Rotating before bounding: a multi-spin Ising model in a transverse field on a star with three arms

Each site has a spin ½ with Pauli matrices X, Y, Z, and a string is a product of these. Enclose the lowest eigenvalue E₀ of
  (a) H = Z₁Z₃Z₄ + Z₁Z₂Z₃ + Z₁Z₂Z₄ − X₁ − X₂ − X₃ − X₄
  (b) H = 3Z₁Z₃Z₄ + 3Z₁Z₂Z₃ + 3Z₁Z₂Z₄ − 4X₁ − 4X₂ − 4X₃ − 4X₄

Bounds, including intermediate ones, are rounded outwards (lower ones down, upper ones up). Percentages come from the rounded numbers as printed.

(a) A sum Σ aP of mutually anticommuting strings squares to Σ a², so it is at least −√(Σ a²). Splitting the terms into such groups,
  −X₂ + Z₁Z₂Z₃ ≥ −√(1 + 1) = −√2
  −X₃ + Z₁Z₃Z₄ ≥ −√(1 + 1) = −√2
  −X₄ + Z₁Z₂Z₄ ≥ −√(1 + 1) = −√2
  −X₁ ≥ −1
and E₀ ≥ −1 − 3√2 ≥ −5.2427.

A unitary U = exp(iθG/2) keeps the spectrum but changes this bound, so G and θ can be chosen to improve it. A string P that anticommutes with G becomes U†PU = cP + i·sPG, where c = cos θ and s = sin θ. G = Y₁Z₃Z₄ with c = 0.6, s = −0.8 sends
  Z₁Z₃Z₄ → 0.6Z₁Z₃Z₄ − 0.8X₁, Z₁Z₂Z₃ → 0.6Z₁Z₂Z₃ − 0.8X₁Z₂Z₄, Z₁Z₂Z₄ → 0.6Z₁Z₂Z₄ − 0.8X₁Z₂Z₃, −X₁ → −0.6X₁ − 0.8Z₁Z₃Z₄, −X₃ → −0.6X₃ + 0.8Y₁Y₃Z₄, −X₄ → −0.6X₄ + 0.8Y₁Z₃Y₄
and gives H′ = −0.2Z₁Z₃Z₄ − 1.4X₁ + 0.6Z₁Z₂Z₃ − 0.8X₁Z₂Z₄ + 0.6Z₁Z₂Z₄ − 0.8X₁Z₂Z₃ − X₂ − 0.6X₃ + 0.8Y₁Y₃Z₄ − 0.6X₄ + 0.8Y₁Z₃Y₄.
G = X₁Y₂Z₃ with c = 0.6, s = 0.8 sends
  −0.2Z₁Z₃Z₄ → −0.12Z₁Z₃Z₄ + 0.16Y₁Y₂Z₄, −0.8X₁Z₂Z₄ → −0.48X₁Z₂Z₄ − 0.64X₂Z₃Z₄, −0.8X₁Z₂Z₃ → −0.48X₁Z₂Z₃ − 0.64X₂, −X₂ → −0.6X₂ + 0.8X₁Z₂Z₃, −0.6X₃ → −0.36X₃ − 0.48X₁Y₂Y₃, 0.8Y₁Z₃Y₄ → 0.48Y₁Z₃Y₄ + 0.64Z₁Y₂Y₄
and gives H″ = −0.12Z₁Z₃Z₄ + 0.16Y₁Y₂Z₄ − 1.4X₁ + 0.6Z₁Z₂Z₃ − 0.48X₁Z₂Z₄ − 0.64X₂Z₃Z₄ + 0.6Z₁Z₂Z₄ + 0.32X₁Z₂Z₃ − 1.24X₂ − 0.36X₃ − 0.48X₁Y₂Y₃ + 0.8Y₁Y₃Z₄ − 0.6X₄ + 0.48Y₁Z₃Y₄ + 0.64Z₁Y₂Y₄.

Grouping again,
  −1.4X₁ + 0.6Z₁Z₂Z₄ + 0.8Y₁Y₃Z₄ ≥ −1.721
  −1.24X₂ + 0.6Z₁Z₂Z₃ − 0.48X₁Y₂Y₃ − 0.48X₁Z₂Z₄ + 0.64Z₁Y₂Y₄ ≥ −1.664
  −0.36X₃ + 0.32X₁Z₂Z₃ − 0.12Z₁Z₃Z₄ ≥ −0.497
  −0.6X₄ + 0.16Y₁Y₂Z₄ − 0.64X₂Z₃Z₄ + 0.48Y₁Z₃Y₄ ≥ −1.013
so E₀ ≥ −4.895.

For an upper bound, use the original H and start from the state with X₁ = X₂ = X₃ = X₄ = 1. Apply U in turn for
  G = Y₁Z₃Z₄, c₁ = 24/25, s₁ = −7/25
  G = Z₁Y₂Z₄, c₂ = 24/25, s₂ = −7/25
  G = Z₁Y₂Z₃, c₃ = 24/25, s₃ = −7/25
Only products of the fixed strings have nonzero means in the starting state, so ⟨Z₁Z₃Z₄⟩ = s₁ = −7/25, ⟨Z₁Z₂Z₃⟩ = c₂s₃ = −168/625, ⟨Z₁Z₂Z₄⟩ = s₂c₃ = −168/625, ⟨X₁⟩ = c₁c₂c₃ = 13824/15625, ⟨X₂⟩ = c₂c₃ = 576/625, ⟨X₃⟩ = c₁c₃ = 576/625, ⟨X₄⟩ = c₁c₂ = 576/625. This gives ⟨H⟩ = −7/25 − 168/625 − 168/625 − 13824/15625 − 576/625 − 576/625 − 576/625 ≤ −4.4671.

Hence −4.895 ≤ E₀ ≤ −4.4671, a gap of 9.6% of the trial energy's depth below the spectrum's mean (at 0). Numerically (uncertified) E₀ ≈ −4.5580, so the lower bound has 79% of the slack.

(b) Grouping the terms,
  −4X₂ + 3Z₁Z₂Z₃ ≥ −√(16 + 9) = −5
  −4X₃ + 3Z₁Z₃Z₄ ≥ −√(16 + 9) = −5
  −4X₄ + 3Z₁Z₂Z₄ ≥ −√(16 + 9) = −5
  −4X₁ ≥ −4
and E₀ ≥ −19.

G = Y₁Z₃Z₄ with c = 0.6, s = −0.8 sends
  3Z₁Z₃Z₄ → 1.8Z₁Z₃Z₄ − 2.4X₁, 3Z₁Z₂Z₃ → 1.8Z₁Z₂Z₃ − 2.4X₁Z₂Z₄, 3Z₁Z₂Z₄ → 1.8Z₁Z₂Z₄ − 2.4X₁Z₂Z₃, −4X₁ → −2.4X₁ − 3.2Z₁Z₃Z₄, −4X₃ → −2.4X₃ + 3.2Y₁Y₃Z₄, −4X₄ → −2.4X₄ + 3.2Y₁Z₃Y₄
and gives H′ = −1.4Z₁Z₃Z₄ − 4.8X₁ + 1.8Z₁Z₂Z₃ − 2.4X₁Z₂Z₄ + 1.8Z₁Z₂Z₄ − 2.4X₁Z₂Z₃ − 4X₂ − 2.4X₃ + 3.2Y₁Y₃Z₄ − 2.4X₄ + 3.2Y₁Z₃Y₄.
G = X₁Y₂Z₃ with c = 0.6, s = −0.8 sends
  −1.4Z₁Z₃Z₄ → −0.84Z₁Z₃Z₄ − 1.12Y₁Y₂Z₄, −2.4X₁Z₂Z₄ → −1.44X₁Z₂Z₄ + 1.92X₂Z₃Z₄, −2.4X₁Z₂Z₃ → −1.44X₁Z₂Z₃ + 1.92X₂, −4X₂ → −2.4X₂ − 3.2X₁Z₂Z₃, −2.4X₃ → −1.44X₃ + 1.92X₁Y₂Y₃, 3.2Y₁Z₃Y₄ → 1.92Y₁Z₃Y₄ − 2.56Z₁Y₂Y₄
and gives H″ = −0.84Z₁Z₃Z₄ − 1.12Y₁Y₂Z₄ − 4.8X₁ + 1.8Z₁Z₂Z₃ − 1.44X₁Z₂Z₄ + 1.92X₂Z₃Z₄ + 1.8Z₁Z₂Z₄ − 4.64X₁Z₂Z₃ − 0.48X₂ − 1.44X₃ + 1.92X₁Y₂Y₃ + 3.2Y₁Y₃Z₄ − 2.4X₄ + 1.92Y₁Z₃Y₄ − 2.56Z₁Y₂Y₄.

Grouping again,
  −4.8X₁ + 1.8Z₁Z₂Z₄ + 3.2Y₁Y₃Z₄ ≥ −6.044
  −0.48X₂ + 1.92X₁Y₂Y₃ − 1.12Y₁Y₂Z₄ ≥ −2.275
  −1.44X₃ − 4.64X₁Z₂Z₃ + 1.8Z₁Z₂Z₃ + 1.92X₂Z₃Z₄ + 1.92Y₁Z₃Y₄ ≥ −5.85
  −2.4X₄ − 1.44X₁Z₂Z₄ − 0.84Z₁Z₃Z₄ − 2.56Z₁Y₂Y₄ ≥ −3.885
so E₀ ≥ −18.054.

For an upper bound, use the original H and start from the state with X₁ = X₂ = X₃ = X₄ = 1. Apply U in turn for
  G = Z₁Y₂Z₄, c₁ = 24/25, s₁ = −7/25
  G = Z₁Y₃Z₄, c₂ = 24/25, s₂ = −7/25
  G = Z₁Y₂Z₃, c₃ = 40/41, s₃ = −9/41
Then ⟨Z₁Z₃Z₄⟩ = s₂ = −7/25, ⟨Z₁Z₂Z₃⟩ = c₁s₃ = −216/1025, ⟨Z₁Z₂Z₄⟩ = s₁c₃ = −56/205, ⟨X₁⟩ = c₁c₂c₃ = 4608/5125, ⟨X₂⟩ = c₁c₃ = 192/205, ⟨X₃⟩ = c₂c₃ = 192/205, ⟨X₄⟩ = c₁c₂ = 576/625. This gives ⟨H⟩ = 3·(−7/25) + 3·(−216/1025) + 3·(−56/205) − 4·(4608/5125) − 4·(192/205) − 4·(192/205) − 4·(576/625) ≤ −17.0672.

Hence −18.054 ≤ E₀ ≤ −17.0672, a gap of 5.8% of the trial energy's depth below the spectrum's mean (at 0). Numerically E₀ ≈ −17.1912, so the lower bound has 87% of the slack.